Three Coulomb attractions of strengths 1, 3 and 4 between masses 1, 2 and ∞

In the 3D continuum (ħ = 1), three particles with masses 1, 2 and ∞ have
H = p₁²/2 + p₂²/4 − 1/r₁₂ − 3/r₁₃ − 4/r₂₃.
E is the bottom of the spectrum, with particle 3 fixed.

Final and intermediate bounds are rounded outwards (lower ones down, upper ones up), with their coefficients rounded in the safe direction and the minima after the result to the nearest. Gaps come from the printed bounds.

1. Pairs. If the momentum k is conjugate to a separation r, then ak² − g/r is a hydrogen atom, so at least −g²/(4a). A sum of such terms is at least the sum of their minima. If each particle splits its kinetic energy equally among its pairs, they get a = 3/8, 1/4, 1/8, and E ≥ −(1/(3/8) + 9/(1/4) + 16/(1/8))/4 = −125/3 ≥ −41.67.

2. Better shares. Each of these momenta is conjugate to its pair's separation, and is squared using p₃ as a name for −p₁ − p₂:
k₁₂ = 0.8p₁ − p₂/5, k₁₂² = 0.8p₁² + p₂²/5 − 0.16p₃²
k₁₃ = p₁, k₁₃² = p₁²
k₂₃ = 0.9p₂ − p₃/10, k₂₃² = −0.09p₁² + 0.9p₂² + p₃²/10
The kinetic energy is at least 25k₁₂²/164 + 0.4k₁₃² + 10k₂₃²/41, term by term:
p₁²: 0.8·(25/164) + 0.4 − 0.09·(10/41) = 1/2
p₂²: 0.2·(25/164) + 0.9·(10/41) = 1/4
p₃²: −0.16·(25/164) + 0.1·(10/41) = 0
So E ≥ −(1/(25/164) + 9/0.4 + 16/(10/41))/4 ≥ −23.67.

3. Local energy. The positive ψ = exp(−2r₁₂/3 − 3r₁₃ − 8r₂₃) cancels every 1/r, and by Barta's inequality E is at least the least value of
Hψ/ψ = −1/3 − 9/2 − 16 − 2·cos θ₁ − (8/3)·cos θ₂,
where θᵢ is the triangle's angle at i. The cosine terms are largest on a line with particle 3 in the middle, where they give 8/3 + 2 = 14/3. So E ≥ −25.5.

4. A trial state. Any state's mean energy bounds E from above. Put r₁₂ = x + y, r₁₃ = x + z, r₂₃ = y + z, with volume r₁₂r₁₃r₂₃ dx dy dz. For the weight exp(−αx − βy − γz), let Π = αβγ. In units of 1/Π³, the overlap (the integral of 1) is 2(α + β + γ)(αβ + αγ + βγ) − 4Π, and the integral of 1/r₁₂ is 2α²β² + (α + β + γ)Π. By parts, ψ = e^(−F) has ⟨p²⟩ = ⟨∇²F⟩/2. Take ψ = exp(−r₁₂/2 − 3r₁₃ − 15r₂₃/2).
ψ² has (α, β, γ) = (7, 16, 21), Π = 2352 and overlap 2·44·595 − 4·2352 = 42952. 1/r₁₂ gives 2·112² + 103488 = 128576, 1/r₁₃ gives 2·147² + 103488 = 146706 and 1/r₂₃ gives 2·336² + 103488 = 329280.
Then p₁² gives (1/2)·128576 + 3·146706 = 504406 and p₂² gives (1/2)·128576 + (15/2)·329280 = 2533888. The kinetic energy is (1/2)·504406 + (1/4)·2533888 = 885675 and the net attraction is 128576 + 3·146706 + 4·329280 = 1885814.
Multiplying the exponents by λ gives ⟨H⟩ ≤ 20.621λ² − 43.905λ. At λ ≈ 1.065, E ≤ −43.905²/(4·20.621) ≤ −23.36.

Result: −23.67 ≤ E ≤ −23.36. Relative to the trial state's total binding, 23.36, the gaps are 78.4% (equal shares), 1.3% (tuned shares) and 9.2% (local energy). A large basis gives −23.40 (uncertified), 0.27 above the lower bound and 0.04 below the upper.

In the trial state at λ = 1.065, ⟨p₁²⟩ ≈ 13.320, ⟨p₂²⟩ ≈ 66.912 and ⟨p₃²⟩ ≈ 76.836. The pair terms of step 2 then average:
12: (25/164)·11.745 − 3.1881 ≈ −1.40, against the minimum −1.64
13: 0.4·13.320 − 3·3.6376 ≈ −5.58, against the minimum −5.62
23: (10/41)·66.706 − 4·8.1645 ≈ −16.39, against the minimum −16.40

Second case. Three particles with masses 1, 2 and ∞ have
H = p₁²/2 + p₂²/4 − 1/r₁₂ − 6/r₁₃ − 4/r₂₃.

1. Pairs. If each particle splits its kinetic energy equally among its pairs, they get a = 3/8, 1/4, 1/8, and E ≥ −(1/(3/8) + 36/(1/4) + 16/(1/8))/4 = −206/3 ≥ −68.67.

2. Better shares. Each of these momenta is conjugate to its pair's separation, and is squared using p₃ as a name for −p₁ − p₂:
k₁₂ = 2p₁/3 − p₂/3, k₁₂² = 2p₁²/3 + p₂²/3 − 2p₃²/9
k₁₃ = 0.98p₁ − p₃/50, k₁₃² = 0.98p₁² − 0.0196p₂² + p₃²/50
k₂₃ = 0.95p₂ − p₃/20, k₂₃² = −0.0475p₁² + 0.95p₂² + p₃²/20
The kinetic energy is at least 0.0951k₁₂² + 0.457k₁₃² + 0.239k₂₃², term by term:
p₁²: (2/3)·0.0951 + 0.98·0.457 − 0.0475·0.239 ≤ 1/2
p₂²: (1/3)·0.0951 − 0.0196·0.457 + 0.95·0.239 ≤ 1/4
p₃²: −(2/9)·0.0951 + 0.02·0.457 + 0.05·0.239 ≤ 0
So E ≥ −(1/0.0951 + 36/0.457 + 16/0.239)/4 ≥ −39.06.

3. Local energy. The positive ψ = exp(−2r₁₂/3 − 6r₁₃ − 8r₂₃) cancels every 1/r, and by Barta's inequality E is at least the least value of
Hψ/ψ = −1/3 − 18 − 16 − 4·cos θ₁ − (8/3)·cos θ₂,
where θᵢ is the triangle's angle at i. The cosine terms are largest on a line with particle 3 in the middle, where they give 4 + 8/3 = 20/3. So E ≥ −41.

4. A trial state. Take ψ = exp(−r₁₂/2 − 9r₁₃/2 − 6r₂₃).
ψ² has (α, β, γ) = (10, 13, 21), Π = 2730 and overlap 2·44·613 − 4·2730 = 43024. 1/r₁₂ gives 2·130² + 120120 = 153920, 1/r₁₃ gives 2·210² + 120120 = 208320 and 1/r₂₃ gives 2·273² + 120120 = 269178.
Then p₁² gives (1/2)·153920 + (9/2)·208320 = 1014400 and p₂² gives (1/2)·153920 + 6·269178 = 1692028. The kinetic energy is (1/2)·1014400 + (1/4)·1692028 = 930207 and the net attraction is 153920 + 6·208320 + 4·269178 = 2480552.
Multiplying the exponents by λ gives ⟨H⟩ ≤ 21.621λ² − 57.655λ. At λ ≈ 1.333, E ≤ −57.655²/(4·21.621) ≤ −38.43.

Result: −39.06 ≤ E ≤ −38.43. Relative to the trial state's total binding, 38.43, the gaps are 78.7% (equal shares), 1.6% (tuned shares) and 6.7% (local energy). A large basis gives −38.49 (uncertified).

Since ⟨k²⟩ ≥ ⟨1/r⟩², step 2 also shows that the true ground state has Σ a(⟨1/r⟩ − g/(2a))² ≤ 39.06 − 38.43 = 0.63. Hence
⟨1/r₁₂⟩ lies within √(0.63/0.0951) of 1/(2·0.0951), so between 2.68 and 7.84; the trial state has 4.77.
⟨1/r₁₃⟩ lies within √(0.63/0.457) of 6/(2·0.457), so between 5.39 and 7.74; the trial state has 6.45.
⟨1/r₂₃⟩ lies within √(0.63/0.239) of 4/(2·0.239), so between 6.74 and 10.00; the trial state has 8.34.

Third case. Three particles with masses 1, 2 and ∞ have
H = p₁²/2 + p₂²/4 − 2/r₁₂ − 1/r₁₃ − 1/r₂₃.

1. Pairs. If each particle splits its kinetic energy equally among its pairs, they get a = 3/8, 1/4, 1/8, and E ≥ −(4/(3/8) + 1/(1/4) + 1/(1/8))/4 = −17/3 ≥ −5.667.

2. Better shares. Each of these momenta is conjugate to its pair's separation, and is squared using p₃ as a name for −p₁ − p₂:
k₁₂ = 2p₁/3 − p₂/3, k₁₂² = 2p₁²/3 + p₂²/3 − 2p₃²/9
k₁₃ = 0.8p₁ − p₃/5, k₁₃² = 0.8p₁² − 0.16p₂² + p₃²/5
k₂₃ = 2p₂/3 − p₃/3, k₂₃² = −2p₁²/9 + 2p₂²/3 + p₃²/3
The kinetic energy is at least 99k₁₂²/196 + 25k₁₃²/98 + 9k₂₃²/49, term by term:
p₁²: (2/3)(99/196) + 0.8·(25/98) − (2/9)(9/49) = 1/2
p₂²: (1/3)(99/196) − 0.16·(25/98) + (2/3)(9/49) = 1/4
p₃²: −(2/9)(99/196) + 0.2·(25/98) + (1/3)(9/49) = 0
So E ≥ −(4/(99/196) + 1/(25/98) + 1/(9/49))/4 = −4753/1100 ≥ −4.321.

3. Local energy. The positive ψ = exp(−4r₁₂/3 − r₁₃ − 2r₂₃) cancels every 1/r, and by Barta's inequality E is at least the least value of
Hψ/ψ = −4/3 − 1/2 − 1 − (4/3)·cos θ₁ − (4/3)·cos θ₂,
where θᵢ is the triangle's angle at i. The cosine terms are largest on a line with particle 3 in the middle, where they give 4/3 + 4/3 = 8/3. So E ≥ −5.5.

4. A trial state. Take ψ = exp(−r₁₂ − 3r₁₃/2 − 5r₂₃/2).
ψ² has (α, β, γ) = (5, 7, 8), Π = 280 and overlap 2·20·131 − 4·280 = 4120. 1/r₁₂ gives 2·35² + 5600 = 8050, 1/r₁₃ gives 2·40² + 5600 = 8800 and 1/r₂₃ gives 2·56² + 5600 = 11872.
Then p₁² gives 8050 + (3/2)·8800 = 21250 and p₂² gives 8050 + (5/2)·11872 = 37730. The kinetic energy is (1/2)·21250 + (1/4)·37730 = 40115/2 and the net attraction is 2·8050 + 8800 + 11872 = 36772.
Multiplying the exponents by λ gives ⟨H⟩ ≤ 4.8684λ² − 8.9252λ. At λ ≈ 0.9166, E ≤ −8.9252²/(4·4.8684) ≤ −4.090.

Result: −4.321 ≤ E ≤ −4.090. Relative to the trial state's total binding, 4.090, the gaps are 38.6% (equal shares), 5.6% (tuned shares) and 34.5% (local energy). A large basis gives −4.125 (uncertified).

Since ⟨k²⟩ ≥ ⟨1/r⟩², step 2 also shows that the true ground state has Σ a(⟨1/r⟩ − g/(2a))² ≤ 4.321 − 4.090 = 0.231. Hence
⟨1/r₁₂⟩ lies within √(0.231/(99/196)) of 2/(2·(99/196)), so between 1.30 and 2.66; the trial state has 1.79.
⟨1/r₁₃⟩ lies within √(0.231/(25/98)) of 1/(2·(25/98)), so between 1.00 and 2.92; the trial state has 1.96.
⟨1/r₂₃⟩ lies within √(0.231/(9/49)) of 1/(2·(9/49)), so between 1.60 and 3.85; the trial state has 2.64.